Building Bazley's bound for ¹A₁, ³B₂ and ¹B₂ in Be₂H⁷⁺ (isosceles triangle with apex angle 120°, R = 1.5 bohr)

Two electrons move in the continuum around fixed nuclei: Be(1) and Be(2) are each a distance R from H, at an angle of 120°, where R = 1.5. In atomic units Ĥ = h₁ + h₂ + 1/r₁₂, with h = −∇²/2 − 4/r_Be(1) − 1/r_H − 4/r_Be(2). Energies omit the nuclear repulsion, 2·4/1.5 + 16/2.598 ≈ 11.492. The point group is C2v, with Be(1) at (0, 1.30, −0.08), H at (0, 0, 0.67) and Be(2) at (0, −1.30, −0.08). In each of the sectors ¹A₁ (totally symmetric), ³B₂ (transforming like y) and ¹B₂, the levels are E₀ ≤ E₁ ≤ …, with each multiplet counted once. Which configurations carry the lower bound on E₀?

Bounds are rounded outwards (lower ones down, upper ones up), and M's diagonal is rounded up with a margin. Gaps and percentages come from the printed numbers.

The states of h below −1.94 are counted by the eigenvalues above 1 of its Birman–Schwinger kernel. Expanding that in 1950 Sturmians, with a bound on the rest, shows that eigenvalue number 28 is at most 0.979, so there are only 27: 11×a₁ + 8×b₂ + 5×b₁ + 3×a₂. Gaussian orbitals |i⟩ approximate those, and 4×a₁ + 3×b₂ + b₁ + a₂ more, marked °, allow for correlation. Bounds on their residuals prove h ≥ Σ eᵢ|i⟩⟨i| − 1.94(1 − P), where P projects on all 36. These are the main ones used below, with their radius about the centre of charge, their mean inverse distance from each kind of centre (which shows where they sit) and their e:

orbital | √⟨r²⟩ | ⟨1/r_Be(1)⟩ | ⟨1/r_H⟩ | e
1a₁ | 1.35 | 2.18 | 0.68 | −10.225
1b₂ | 1.36 | 2.19 | 0.67 | −10.215
2a₁ | 1.01 | 0.80 | 1.44 | −5.504
3a₁ | 1.46 | 0.71 | 0.78 | −4.421
4a₁ | 2.1 | 0.68 | 0.51 | −3.730
3b₂ | 1.6 | 0.85 | 0.68 | −3.720
4b₂ | 2.1 | 0.73 | 0.47 | −3.631
7b₂ | 3.0 | 0.46 | 0.42 | −2.092
8b₂ | 3.5 | 0.41 | 0.31 | −2.034
14a₁° | 2.1 | 1.44 | 0.74 | −0.828
15a₁° | 1.8 | 1.47 | 0.70 | −0.668
10b₂° | 2.1 | 1.12 | 0.63 | −0.338
11b₂° | 2.0 | 2.08 | 0.58 | −0.172

Without repulsion a configuration has its bare energy, the sum of its e. A state with an electron outside P is only known to lie above −10.225 − 1.94 = −12.165, a ceiling on every bound from these orbitals. Bazley's projection restores part of the repulsion: by Cauchy–Schwarz, 1/r₁₂ is at least the operator that is (Q r₁₂ Q)⁻¹ on a set Q of configurations and 0 elsewhere, so that replacement lowers every level. A bound is set either by an eigenvalue of the matrix inside Q or by something left outside. Q starts from the lowest configuration. Each later step adds the lowest one outside if that holds the bound down, and otherwise the one that gains most at that step. The first few give a certificate: with their bare energies D on a diagonal and a rounded matrix M ≥ Q r₁₂ Q, completing squares in D + M⁻¹ − x leaves as many negative ones as there are eigenvalues below x. That is done with the exact M⁻¹ and shown rounded, without terms under 0.0005, and rounding M and x can leave it a little below the table's row for the same configurations. The conclusions use each table's last row, and not these short certificates.

¹A₁ has 15·16/2 (a₁⊗a₁) + 11·12/2 (b₂⊗b₂) + 6·7/2 (b₁⊗b₁) + 4·5/2 (a₂⊗a₂) = 217 configurations. From above, 128 correlated Gaussians give −20.0421, which leaves 0.4079 to recover from bare (1a₁)².

added to Q | its bare energy | bound set by | E₀ ≥ | recovered
(1a₁)² | −10.225 − 10.225 = −20.450 | (1b₂)² | −20.430 | 4.9%
(1b₂)² | −10.215 − 10.215 = −20.430 | Q's matrix | −20.057 | 96.3%
1b₂ 3b₂ | −10.215 − 3.720 = −13.935 | Q's matrix | −20.055 | 96.8%
1a₁ 2a₁ | −10.225 − 5.504 = −15.729 | Q's matrix | −20.054 | 97.1%
1b₂ 10b₂° | −10.215 − 0.338 = −10.553 | Q's matrix | −20.053 | 97.3%
1a₁ 4a₁ | −10.225 − 3.730 = −13.955 | Q's matrix | −20.052 | 97.6%
1b₂ 7b₂ | −10.215 − 2.092 = −12.307 | Q's matrix | −20.052 | 97.6%
all 217 |  | Q's matrix | −20.050 | 98.1%

For the first three, with x = −20.056:

rows of M | rows of M⁻¹, to four decimals | diagonal of D + M⁻¹ − x
1.580  −1.031  −0.147 | 1.1059  0.7180  0.0478 | 0.7119
−1.031  1.581  0.105 | 0.7180  1.1011  −0.0055 | 0.7271
−0.147  0.105  1.824 | 0.0478  −0.0055  0.5524 | 6.6734

The quadratic form is about 6.673(v₃ + 0.007v₁ − 0.001v₂)² + 0.727(v₂ + 0.988v₁)² + 0.0025v₁². Outside Q nothing is below 1a₁ 2a₁ at −15.729, so E₀ ≥ −20.056, against the table's −20.055. Ignoring everything outside Q, (1a₁)² alone, with its own ⟨r₁₂⟩, would give the false −20.450 + 1/1.579 ≈ −19.817. Using only M's diagonal would give −19.817, which is 0.2251 above the upper bound.

³B₂ has 15·11 (a₁⊗b₂) + 6·4 (b₁⊗a₂) = 189 configurations. From above, 128 correlated Gaussians give −20.0420, which leaves 0.3980 to recover from bare 1a₁ 1b₂.

added to Q | its bare energy | bound set by | E₀ ≥ | recovered
1a₁ 1b₂ | −10.225 − 10.215 = −20.440 | Q's matrix | −20.057 | 96.2%
1a₁ 3b₂ | −10.225 − 3.720 = −13.945 | Q's matrix | −20.055 | 96.7%
1b₂ 2a₁ | −10.215 − 5.504 = −15.719 | Q's matrix | −20.054 | 97.0%
1a₁ 10b₂° | −10.225 − 0.338 = −10.563 | Q's matrix | −20.053 | 97.2%
1b₂ 4a₁ | −10.215 − 3.730 = −13.945 | Q's matrix | −20.052 | 97.5%
1a₁ 7b₂ | −10.225 − 2.092 = −12.317 | Q's matrix | −20.052 | 97.5%
1b₂ 15a₁° | −10.215 − 0.668 = −10.883 | Q's matrix | −20.052 | 97.5%
all 189 |  | Q's matrix | −20.050 | 98.0%

For the first three, with x = −20.055:

rows of M | rows of M⁻¹, to four decimals | diagonal of D + M⁻¹ − x
2.611  −0.179  0.145 | 0.3868  0.0322  −0.0282 | 0.0018
−0.179  1.870  −0.319 | 0.0322  0.5560  0.1065 | 6.6660
0.145  −0.319  1.622 | −0.0282  0.1065  0.6400 | 4.9760

The quadratic form is about 6.666(v₂ + 0.005v₁ + 0.016v₃)² + 4.974(v₃ − 0.006v₁)² + 0.0014v₁². Outside Q nothing is below 1b₂ 3a₁ at −14.636, so E₀ ≥ −20.055, against the table's −20.054.

¹B₂ has 15·11 (a₁⊗b₂) + 6·4 (b₁⊗a₂) = 189 configurations. From above, 128 correlated Gaussians give −18.0994, which leaves 2.3406 to recover from bare 1a₁ 1b₂.

added to Q | its bare energy | bound set by | E₀ ≥ | recovered
1a₁ 1b₂ | −10.225 − 10.215 = −20.440 | Q's matrix | −18.619 | 77.8%
1b₂ 2a₁ | −10.215 − 5.504 = −15.719 | Q's matrix | −18.603 | 78.5%
1a₁ 4b₂ | −10.225 − 3.631 = −13.856 | Q's matrix | −18.587 | 79.2%
1b₂ 4a₁ | −10.215 − 3.730 = −13.945 | Q's matrix | −18.564 | 80.2%
1a₁ 11b₂° | −10.225 − 0.172 = −10.397 | Q's matrix | −18.549 | 80.8%
1b₂ 14a₁° | −10.215 − 0.828 = −11.043 | Q's matrix | −18.527 | 81.7%
1a₁ 8b₂ | −10.225 − 2.034 = −12.259 | Q's matrix | −18.515 | 82.2%
all 189 |  | Q's matrix | −18.328 | 90.2%

For the first three, with x = −18.59:

rows of M | rows of M⁻¹, to four decimals | diagonal of D + M⁻¹ − x
0.550  −0.096  −0.107 | 1.8558  0.1154  0.0901 | 0.0058
−0.096  1.585  −0.053 | 0.1154  0.6386  0.0203 | 3.5096
−0.107  −0.053  2.273 | 0.0901  0.0203  0.4447 | 5.1787

The quadratic form is about 5.179(v₃ + 0.017v₁ + 0.004v₂)² + 3.510(v₂ + 0.033v₁)² + 0.0005v₁². Outside Q nothing is below 1b₂ 3a₁ at −14.636, so E₀ ≥ −18.59, against the table's −18.587.

Taking out of the full Q every configuration with an orbital of one symmetry lowers the bounds by:

orbitals | ¹A₁ | ³B₂ | ¹B₂
a₁ | 0.400 (to bare (1a₁)²) | 0.390 (to bare 1a₁ 1b₂) | 2.112 (to bare 1a₁ 1b₂)
b₂ | 0.380 (to bare (1b₂)²) | 0.390 (to bare 1a₁ 1b₂) | 2.112 (to bare 1a₁ 1b₂)
b₁ | under 0.001 | under 0.001 | 0.022
a₂ | under 0.001 | under 0.001 | 0.022

The full bounds took 17 s. In the vector that attains each (uncertified), the slack comes from the projected repulsion and from replacing h by e. Those two parts reach from the unrounded bound up to that vector's own true energy, and so need not add up to the gap to the Gaussians' upper bound. That gap is also given relative to the ionization energy (the ion's ground energy, from a separate trial function, less this level's upper bound: −10.221 + 20.042 = 9.821 for ¹A₁, −10.221 + 20.042 = 9.821 for ³B₂, −10.221 + 18.099 = 7.878 for ¹B₂).

sector | leading weights | true − projected repulsion | ⟨h₁ + h₂⟩ − bare | gap
¹A₁ | (1a₁)² 0.507, (1b₂)² 0.492 | 0.3898 − 0.3897 = 0.0001 | 0.0082 | 0.0079 (0.080%)
³B₂ | 1a₁ 1b₂ 0.999 | 0.3897 − 0.3896 = 0.0001 | 0.0082 | 0.0080 (0.081%)
¹B₂ | 1a₁ 1b₂ 0.988, 1b₂ 2a₁ 0.0032, 1a₁ 4b₂ 0.0021 | 2.2647 − 2.0320 = 0.2327 | 0.0189 | 0.2286 (2.9%)